A bound from hypervirial identities for a quadratic-plus-quartic potential in three dimensions

A particle in three dimensions has H = −∇² + V with V = r⁴/4 + 9r² (ħ²/2m = 1). E₀ is its lowest energy with angular momentum ℓ = 3. Bound E₀ from below using only the relations between the moments of an eigenstate.

Bounds are rounded outwards (lower ones down, upper ones up). Gaps and percentages come from the rounded numbers as printed.

Writing ψ = r³Yf(r), with Y a spherical harmonic, makes f a radial function in 9 dimensions, with ∇²f = f″ + 8f′/r and weight r⁸.

In an eigenstate the commutator of H with rⁿ⁺¹ d/dr averages to zero. Eliminating f′² by the equation of motion leaves E⟨rⁿ⟩ = ⟨rⁿV + rⁿ⁺¹V′/(2n + 2)⟩ − (n(n − 7)(n + 7)/(4(n + 1)))⟨rⁿ⁻²⟩. A combination of these reads E⟨w⟩ = ⟨wU⟩, and if its weight w(r) is positive then E ≥ inf U.

Here
  n = 2: E⟨r²⟩ = ⟨5r⁶/12 + 12r⁴ + 15/2⟩
The weight w = r² gives wU = 5r⁶/12 + 12r⁴ + 15/2, and
  r²(U − 96/5) = 5r⁶/12 + 12r⁴ − 96r²/5 + 15/2 = (r² − 4/5)²(5r²/12 + 14/3) + 8(r² − 3/4)² + 1/75 ≥ 0
so E₀ ≥ 96/5 = 19.2.

Upper bound. The mean energy of any trial state is at least E₀. The state f = e^(−ar²/2) has ⟨rⁿ⁺²⟩/⟨rⁿ⟩ = (n + 9)/(2a), and kinetic energy 9a/2. So ⟨H⟩ = 9a/2 + 99/(16a²) + 81/(2a), which has a minimum near a = 3.14, and a = 3 gives E₀ ≤ 27/2 + 11/16 + 27/2 = 443/16 < 27.69.

So 19.20 ≤ E₀ ≤ 27.69, a gap of 31% of the height above the bottom of the well. Numerically (uncertified) E₀ ≈ 27.654. On the same scale the lower bound misses it by 31%, and the upper by 0.13%.